CH⁶⁺ at a bond length of 1, lowest π state: a short moment bootstrap, with its complete proof

An electron moves around two fixed nuclei on the z axis: A, of charge 6, at z = −0.5, and B, of charge 1, at z = 0.5. Its distances are a from A and b from B. E is the lowest level with angular momentum 1 about the z axis. In atomic units, without the constant Coulomb energy between A and B,
  H = −∇²/2 + V, with V = −6/a − 1/b.
A large variational calculation gives a computed E, which guides the searches but is not used in the proofs. The task is to bound E from both sides without a basis set, by a proof that can be checked by hand.

Use the prolate spheroidal coordinates λ = a + b and μ = a − b, and let p = λ² − μ², so that λ ≥ 1, −1 ≤ μ ≤ 1 and V = 10μ/p − 14λ/p. The lowest state is unique and has no nodes beyond those that its symmetry forces, so it is χ times a function of λ and μ, where χ = x + iy. As ∇²χ = 0, ∇²(χf) = χΔf, where Δf = ∇²f + 2∇χ·∇f/χ. Then
  |∇λ|² = 4(λ² − 1)/p, |∇μ|² = 4(1 − μ²)/p, ∇λ·∇μ = 0, Δλ = 16λ/p, Δμ = −16μ/p.

Let ψ be the lowest state, ⟨X⟩ the mean of X with weight |ψ|², and g = ∇ ln(ψ/χ). For any function f, ⟨f(H − E)⟩ = 0, which after integrating by parts reads
  ⟨f|g|²/2 + f(V − E) − Δf/4⟩ = 0.
For any vector field Y, integrating by parts gives
  ⟨Y·g + div Y/2⟩ = 0,
where div includes the weight |χ|², so that div(h∇v) = ∇h·∇v + hΔv. Here Y and ∇f must stay bounded near the charges, have no jumps, and grow at most like a power, so that no boundary term is left. The bootstrap keeps a few of these identities, forgets that they come from a wave function, and allows any probability distribution of the configuration and of g that satisfies them. The bound is the lowest energy of any allowed distribution. An identity that this distribution already satisfies can't improve it alone. One that it violates may not either, if other distributions tie with it. To prove a bound, add the identities with multipliers, so that f and Y become sums. Completing the square in g gives
  ⟨f(V − E) − Δf/4 + div Y/2 − |Y|²/(2f)⟩ ≤ 0, provided that f ≥ 0.
So if the function in these brackets is nowhere negative with E₀ in place of E, then (E − E₀)⟨f⟩ ≥ 0, and E ≥ E₀. “Proved” means that this was verified rigorously for all configurations by Bernstein subdivision. Proved bounds are rounded outwards, the window comes from the printed bounds, and its percentage is rounded up. Limits are for ε → 0⁺, and a vanishing probability can still add to a mean that is large there. The distributions are rounded, so they meet even the kept identities only to within about 3% of their terms.

Each round scans a list of 7 simple identities for single additions, taking each f with its matching Y. It also looks for groups, by adding all the identities up to some degree and, if they gain, dropping the least useful in turn. It sets aside additions that gain too little, are numerically doubtful, or would bring more than 6 new identities or 11 in all. Of the rest it keeps the one with the largest estimate of ln(old gap/new gap)/(n + 1), even if another has a better bound. Here n is the number of identities added, and the gap is to the computed E. Any other additions shown are picked afterwards, and only if their bounds are worse and don't nearly tie. The tests on the distributions also come afterwards, and play no part in the choice.

Start with (1) and (2):
  (1) f = 1: ⟨|g|²⟩/2 + 10⟨μ/p⟩ − 14⟨λ/p⟩ − E = 0.
  (2) Y = ∇λ: ⟨∇λ·g⟩ + 8⟨λ/p⟩ = 0.
With f = 1 and Y = 3∇λ, E ≥ −18 is proved.
The allowed distribution with the lowest energy is about this one (computed), which no wave function has:
  probability 1 at λ = 1/ε + 1, μ = 0 (far away, in the midplane), with g = −3∇λ
  probability 3ε at λ = 1, μ = ε − 1 (at A), with g = −3∇λ

Round 1. Some of the candidate identities, tested on this distribution with E = −18:
  (3) Y = ∇μ: ⟨∇μ·g⟩ − 8⟨μ/p⟩ = 0.
    Here the left side is 0 + 12.0 ≈ 12.0.
  (4) f = μ: ⟨μ|g|²⟩/2 + 4⟨μ/p⟩ − 14⟨λμ/p⟩ + 10⟨μ²/p⟩ − E⟨μ⟩ = 0.
    Here the left side is 0 − 6.0 + 21.0 + 15.0 + 0 ≈ 30.0.
  (5) Y = μ∇λ: ⟨μ∇λ·g⟩ + 8⟨λμ/p⟩ = 0.
    Here the left side is 0 − 12.0 ≈ −12.0.
Adding identities to those kept so far would give (computed):
  (3): E ≥ −6.1
  (4) and (5): E ≥ −15.4
Keep (3). The optimum is near f = 1 and Y = 1.75∇λ + 1.25∇μ.
The search goes on, and adds identities in one more round. A short proof is then sought for each round in turn, from the last back, and this is the latest round that gives one. The best bound proved along the way, by Bernstein subdivision, is E ≥ −5.475, with f = 1 + 0.16μ and Y = (1.61 + 0.26μ)∇λ + 1.33∇μ.

For a short proof, settle for E₀ = −6.2. Try larger and larger scales for the multipliers, rounding them to whole numbers one at a time and optimizing the rest again. The shortest proof found has f = 4 and Y = 7∇λ + 5∇μ. Then
  Δf = 0
  div Y = 16(7λ − 5μ)/p
  |Y|² = 196(λ² − 1)/p + 100(1 − μ²)/p
  U = f(V − E₀) − Δf/4 + div Y/2 = 24.8
No term of f is negative, so it remains to show that 2fU ≥ |Y|². Multiply by D = 5(λ² − μ²), which is positive:
  2DU = 248λ² − 248μ²
  D|Y|² = −480 + 980λ² − 500μ²
  N = D(2fU − |Y|²) = 480 + 12λ² − 492μ²
Take out factors that can't be negative in any configuration:
  N = 12(λ² − 1) + 492(1 − μ²)
In the final forms, every term is a product of squares and of factors that are nonnegative in the allowed ranges, so N ≥ 0 everywhere, and E ≥ −6.2.

For an upper bound, try ψ = χP exp(−S), with S = αλ and P a polynomial. With the parameters optimized (computed), a constant polynomial gives −4.490.
For one more term in it, 10 candidates are tried. The best, and a few of those that do clearly worse, would give:
  μ³: −4.836
  μ: −5.178
  λ³: −4.491
  λ: −4.491
Keep μ.
The other nine are tried for the next term, and are listed in the same way:
  μ²: −5.346
  λμ: −5.178
  λ³: −5.178
  μ³: −5.181
Keep μ².

Take S = 8λ/5 and P = 2 − 3μ + 2μ². By the variational principle E ≤ ⟨WP² + |∇P|²/2⟩/⟨P²⟩, where ⟨X⟩ is now the mean of X with weight |χ|² exp(−2S). Here
  W = V + ΔS/2 − |∇S|²/2 = 2(64 − 15λ + 125μ − 64λ²)/(25p)
  P² = 4 − 12μ + 17μ² − 12μ³ + 4μ⁴
  |∇P|²/2 = 2(9 − 24μ + 7μ² + 24μ³ − 16μ⁴)/p
The volume element times |χ|² is proportional to (1 − μ²)(λ² − 1)(λ² − μ²), with μ from −1 to 1 and λ from 1 to ∞. Every integrand is then a polynomial times exp(−kλ), and the integrals Aₙ of λⁿ exp(−kλ) obey Aₙ = A₀ + nAₙ₋₁/k.
With the exact means, ⟨P²⟩ ≈ 7.4354 and ⟨WP² + |∇P|²/2⟩ ≈ −39.747, which proves E ≤ −5.345.

Together, −6.2 ≤ E ≤ −5.345, a window of 0.855. The continuum for this symmetry starts at 0, so the state is bound, and the window is at most 16% of its binding energy.